Two-dimensional Be³⁺ in an anisotropic trap, odd in z: bounding the mean square distance from the axis from both sides by a moment bootstrap

An electron moves in the xz plane at distance r from a charge 4 fixed at the origin, and at distance ρ from the z axis. A harmonic trap centred on the origin has frequency 3 along z and 0.8 across. E is the lowest level that is odd in z. In atomic units
  H = −∇²/2 + V, with V = −4/r + 8ρ²/25 + 9z²/2.
Take it as known from a trial state that E ≤ −1.95402. The trial state's other means are not bounds, however. The task is to bound the mean square distance from the axis in the exact state, without a basis set.

The configurations are 0 ≤ ρ ≤ r, and V = −4/r + 9r²/2 − 209ρ²/50. The lowest state is unique and has no nodes beyond those that its symmetry forces, so it is χ times a function of r and ρ², where χ = z. As ∇²χ = 0, ∇²(χf) = χΔf, where Δf = ∇²f + 2∇χ·∇f/χ. Then, off the axis,
  |∇r|² = 1, |∇ρ|² = 1, ∇r·∇ρ = ρ/r, Δr = 3/r, Δρ = 0.
The quantity to bound is the mean of O = ρ². In the trial state, which comes from a large variational calculation, this mean is about 0.118 (computed).

Let ψ be the lowest state, ⟨X⟩ the mean of X with weight |ψ|², and g = ∇ ln(ψ/χ). For any function f, ⟨f(H − E)⟩ = 0, which after integrating by parts reads
  ⟨f|g|²/2 + f(V − E) − Δf/4⟩ = 0.
For any vector field Y, integrating by parts gives
  ⟨Y·g + div Y/2⟩ = 0,
where div includes the weight |χ|², so that div(h∇v) = ∇h·∇v + hΔv. Here Y and ∇f must stay bounded near the charges, have no jumps, and grow at most like a power, so that no boundary term is left. The bootstrap keeps a few of these identities, forgets that they come from a wave function, and allows any probability distribution of the configuration and of g that satisfies them. The bound is the most extreme mean of any allowed distribution. An identity that this distribution already satisfies can't improve it alone. One that it violates may not either, if other distributions tie with it. To prove a bound, add the identities with multipliers, so that f and Y become sums, and κ multiplies the virial theorem, ⟨|g|²/2 − V′/2⟩ = 0, where V′ is the derivative of V with respect to a dilation, which multiplies each term by its degree in length. Completing the square in g gives
  ⟨f(V − E) − κV′/2 − Δf/4 + div Y/2 − |Y|²/(2(f + κ))⟩ ≤ 0, provided that f ≥ 0 and f + κ ≥ 0.
As f ≥ 0, this stays true with E raised to −1.95402. Call the function in these brackets U. Then if O + U ≥ C everywhere, ⟨O⟩ ≥ C, and if O − U ≤ C everywhere, ⟨O⟩ ≤ C. “Proved” means that this was verified rigorously for all configurations by Bernstein subdivision. Proved bounds are rounded outwards. Limits are for ε → 0⁺, and a vanishing probability can still add to a mean that is large there. The distributions are rounded, so they meet even the kept identities only to within about 3% of their terms.

Each round scans a list of 17 simple identities for single additions, taking each f with its matching Y. It also looks for groups, by adding all the identities up to some degree and, if they gain, dropping the least useful in turn. It sets aside additions that gain too little, are numerically doubtful, or would bring more than 6 new identities or 14 in all. Of the rest it keeps the one with the largest estimate of ln(old gap/new gap)/(n + 1), even if another has a better bound. Here n is the number of identities added, and the gap is to the trial state's mean of O. Any other additions shown are picked afterwards, and only if their bounds are worse and don't nearly tie. The tests on the distributions also come afterwards, and play no part in the choice.

First the lower bound. Start with (1) and (2):
  (1) f = 1: ⟨|g|²⟩/2 − 4⟨1/r⟩ + 9⟨r²⟩/2 − 209⟨ρ²⟩/50 − E = 0.
  (2) Y = ∇r: ⟨∇r·g⟩ + 3⟨1/r⟩/2 = 0.
These alone give nothing beyond the range of O itself (computed).

Round 1. Some of the candidate identities:
  (3) Y = r∇r: ⟨r∇r·g⟩ + 2 = 0.
  (4) The virial theorem, from ⟨[H, G]⟩ = 0 for the generator G of dilations: ⟨|g|²⟩/2 − 2⟨1/r⟩ − 9⟨r²⟩/2 + 209⟨ρ²⟩/50 = 0.
  (5) Y = ρ∇ρ: ⟨ρ∇ρ·g⟩ + 1/2 = 0.
Adding identities to those kept so far would give (computed):
  (3): ⟨O⟩ ≥ 0.051
  (4): no gain (meaning under about 1% of what is left to gain)
  (5): ⟨O⟩ ≥ 0.031
Keep (3). With f = 0.24 and Y = (0.64 + 0.35r)∇r, ⟨O⟩ ≥ 0.05 is proved.
The allowed distribution with the smallest ⟨O⟩ is about this one (computed), which no wave function has:
  probability 0.45 at r = 0.573, ρ = 0.156 (at 16° to the axis), with g = −3.5∇r
  probability 0.36 at r = 0.57, ρ = 0.22 (at 23° to the axis), with g = −3.5∇r
  probability 0.19 at r = 0.57, ρ = 0.35 (at 38° to the axis), with g = −3.5∇r
  probability 0.58ε at r = ε, ρ = 0 (at the origin, along the axis), with g = −2.67∇r

Round 2. Some of the candidate identities, tested on this distribution with E = −1.95402:
  (6) f = r: ⟨r|g|²⟩/2 − 3⟨1/r⟩/4 − 4 + 9⟨r³⟩/2 − 209⟨rρ²⟩/50 − E⟨r⟩ = 0.
    Here the left side is 3.50 − 1.75 − 4.00 + 0.84 − 0.12 + 1.12 ≈ −0.41.
  (4) as above.
    Here the left side is 6.13 − 4.66 − 1.47 + 0.22 ≈ 0.22.
  (7) f = r²: ⟨r²|g|²⟩/2 − 2 − 4⟨r⟩ + 9⟨r⁴⟩/2 − 209⟨r²ρ²⟩/50 − E⟨r²⟩ = 0.
    Here the left side is 2.00 − 2.00 − 2.29 + 0.48 − 0.07 + 0.64 ≈ −1.24.
  (8) Y = r²∇r: ⟨r²∇r·g⟩ + 5⟨r⟩/2 = 0.
    Here the left side is −1.14 + 1.43 ≈ 0.29.
  (5) as above.
    Here the left side is −0.317 + 0.500 ≈ 0.183.
Adding identities to those kept so far would give (computed):
  (6): no gain
  (4): ⟨O⟩ ≥ 0.053
  (7) and (8): ⟨O⟩ ≥ 0.081
  (5): ⟨O⟩ ≥ 0.061
Keep (7) and (8). Leaving one of them out would give, for example (computed):
  (7) alone: no gain
With f = 0.2287 + 0.022r² and Y = (0.61 + 0.29r + 0.2r²)∇r, ⟨O⟩ ≥ 0.079 is proved.
The allowed distribution with the smallest ⟨O⟩ is about this one (computed), which no wave function has:
  probability 0.922 at r = 0.528, ρ = 0.028 (at 3° to the axis), with g = −3.49∇r
  probability 0.069 at r = 0.6, ρ = 0.6 (perpendicular to the axis), with g = −3.62∇r
  probability 0.009 at r = 2.5, ρ = 2.5 (perpendicular to the axis), with g = −7.06∇r
  probability 0.48ε at r = ε, ρ = 0 (at the origin, along the axis), with g = −2.67∇r

Round 3. Some of the candidate identities, tested on this distribution with E = −1.95402:
  (5) as above.
    Here the left side is −0.313 + 0.500 ≈ 0.187.
  (9) Y = ρ²∇r: ⟨ρ²∇r·g⟩ + 5⟨ρ²/r⟩/2 = 0.
    Here the left side is −0.490 + 0.163 ≈ −0.327.
  (6) as above.
    Here the left side is 3.80 − 1.76 − 4.00 + 1.31 − 0.65 + 1.08 ≈ −0.22.
  (4) as above.
    Here the left side is 6.29 − 4.69 − 1.52 + 0.34 ≈ 0.42.
Adding identities to those kept so far would give (computed):
  (5): ⟨O⟩ ≥ 0.085
  (9): ⟨O⟩ ≥ 0.089
  (6): ⟨O⟩ ≥ 0.096
  (4): ⟨O⟩ ≥ 0.084
Keep (6). With f = 0.26212 − 0.07r + 0.04r² and Y = (0.664 + 0.137r + 0.23r²)∇r, ⟨O⟩ ≥ 0.095 is proved.
The allowed distribution with the smallest ⟨O⟩ is about this one (computed), which no wave function has:
  probability 0.503 at r = 0.38, ρ = 0.38 (perpendicular to the axis), with g = −3.11∇r
  probability 0.28 at r = 0.85, ρ = 0 (along the axis), with g = −4.09∇r
  probability 0.21 at r = 0.5, ρ = 0 (along the axis), with g = −3.33∇r
  probability 0.007 at r = 1.8, ρ = 1.8 (perpendicular to the axis), with g = −6.23∇r
  probability 0.24ε at r = ε, ρ = 0 (at the origin, along the axis), with g = −2.53∇r

Round 4. Some of the candidate identities, tested on this distribution with E = −1.95402:
  (10) Y = ρ³∇ρ: ⟨ρ³∇ρ·g⟩ + 3⟨ρ²⟩/2 = 0.
    Here the left side is −0.340 + 0.143 ≈ −0.197.
  (11) Y = rρ∇ρ: ⟨rρ∇ρ·g⟩ + ⟨r⟩/2 + ⟨ρ²/r⟩/2 = 0.
    Here the left side is −0.367 + 0.273 + 0.102 ≈ 0.008.
  (4) as above.
    Here the left side is 6.07 − 4.63 − 1.58 + 0.40 ≈ 0.26.
  (5) as above.
    Here the left side is −0.673 + 0.500 ≈ −0.173.
Adding identities to those kept so far would give (computed):
  (10): ⟨O⟩ ≥ 0.0969
  (11): no gain
  (4): ⟨O⟩ ≥ 0.0980
  (4), (5) and (11): ⟨O⟩ ≥ 0.1116
  (5): ⟨O⟩ ≥ 0.0995
Keep (4), (5) and (11). Leaving one of them out would give, for example (computed):
  (4) and (5) alone: ⟨O⟩ ≥ 0.0997
  (5) and (11) alone: ⟨O⟩ ≥ 0.1023
With f = 1.1872 + 0.38r + 0.043r², Y = (3.5166 + 2.117r + 1.78r²)∇r + (−0.23ρ − 1.3rρ)∇ρ and κ = 0.12, ⟨O⟩ ≥ 0.1113 is proved.

Now the upper bound. Start with (1) and (2).
With f = 3.15 and Y = 8.4∇r, ⟨O⟩ ≤ 5.1 is proved.
The allowed distribution with the largest ⟨O⟩ is about this one (computed), which no wave function has:
  probability 0.922 at r = 0.73, ρ = 0.73 (perpendicular to the axis), with g = −2.67∇r
  probability 0.078 at r = 0.15, ρ = 0.15 (perpendicular to the axis), with g = −2.67∇r
  probability 4.5ε² at r = 1/ε, ρ = 1/ε (far away, perpendicular to the axis), with g = −2.67∇r

Round 1. Some of the candidate identities, tested on this distribution with E = −1.95402:
  (6) as above.
    Here the left side tends to +∞.
  (3) as above.
    Here the left side is −1.83 + 2.00 ≈ 0.17.
  (7) as above.
    Here the left side tends to +∞.
  (8) as above.
    Here the left side is −13.3 + 1.7 ≈ −11.6.
  (12) f = ρ²: ⟨ρ²|g|²⟩/2 − 1/2 − 4⟨ρ²/r⟩ + 9⟨r²ρ²⟩/2 − 209⟨ρ⁴⟩/50 − E⟨ρ²⟩ = 0.
    Here the left side tends to +∞.
  (9) as above.
    Here the left side is −13.3 + 1.7 ≈ −11.6.
  (4) as above.
    Here the left side is 3.6 − 3.6 − 22.5 + 20.9 ≈ −1.6.
Adding identities to those kept so far would give (computed):
  (3) and (6): ⟨O⟩ ≤ 1.8
  (7) and (8): ⟨O⟩ ≤ 1.6
  (9) and (12): ⟨O⟩ ≤ 0.4
  (4): ⟨O⟩ ≤ 4.1
Keep (9) and (12). Leaving one of them out would give, for example (computed):
  (12) alone: ⟨O⟩ ≤ 1.8
With f = 0.8ρ² and Y = 1.6ρ²∇r, ⟨O⟩ ≤ 0.41 is proved.

Round 2. Adding identities to those kept so far would give (computed):
  (3) and (6): no gain
  (4): no gain
  (10): ⟨O⟩ ≤ 0.244
Keep (10). With f = 0.49ρ² and Y = 1.5ρ²∇r − 0.39ρ³∇ρ, ⟨O⟩ ≤ 0.245 is proved.

Round 3. Some of the candidate identities:
  (13) Y = rρ²∇r: ⟨rρ²∇r·g⟩ + 3⟨ρ²⟩ = 0.
Adding identities to those kept so far would give (computed):
  (13): ⟨O⟩ ≤ 0.139
  (4): no gain
  (5): ⟨O⟩ ≤ 0.241
Keep (13). With f = 0.0073 + 0.263ρ² and Y = (0.02 + 0.4ρ² + 0.6rρ²)∇r − 0.45ρ³∇ρ, ⟨O⟩ ≤ 0.14 is proved.
The allowed distribution with the largest ⟨O⟩ is about this one (computed), which no wave function has:
  probability 0.687 at r = 0.77, ρ = 0.41 (at 32° to the axis), with g = −3.2∇r + 0.6∇ρ
  probability 0.31 at r = 0.3, ρ = 0 (along the axis), with g = −2.74∇r
  probability 0.003 at r = 2.5, ρ = 2.5 (perpendicular to the axis), with g = −7.2∇r + 4.26∇ρ

Round 4. Some of the candidate identities, tested on this distribution with E = −1.95402:
  (4) as above.
    Here the left side is 4.12 − 3.85 − 2.04 + 0.56 ≈ −1.21.
  (7) as above.
    Here the left side is 1.93 − 2.00 − 2.52 + 1.63 − 0.78 + 0.89 ≈ −0.85.
  (8) as above.
    Here the left side is −1.30 + 1.57 ≈ 0.27.
  (5) as above.
    Here the left side is −0.333 + 0.500 ≈ 0.167.
  (3) as above.
    Here the left side is −1.80 + 2.00 ≈ 0.20.
Adding identities to those kept so far would give (computed):
  (4): ⟨O⟩ ≤ 0.1374
  (7) and (8): ⟨O⟩ ≤ 0.1314
  (5): ⟨O⟩ ≤ 0.1354
  (3): ⟨O⟩ ≤ 0.1367
Keep (7) and (8). Leaving one of them out would give, for example (computed):
  (7) alone: no gain
With f = 0.02634 + 0.015r² + 0.276ρ² and Y = (0.08 + 0.12r² + 0.42ρ² + 0.56rρ²)∇r − 0.443ρ³∇ρ, ⟨O⟩ ≤ 0.1319 is proved.

Together, 0.1113 ≤ ⟨O⟩ ≤ 0.1319.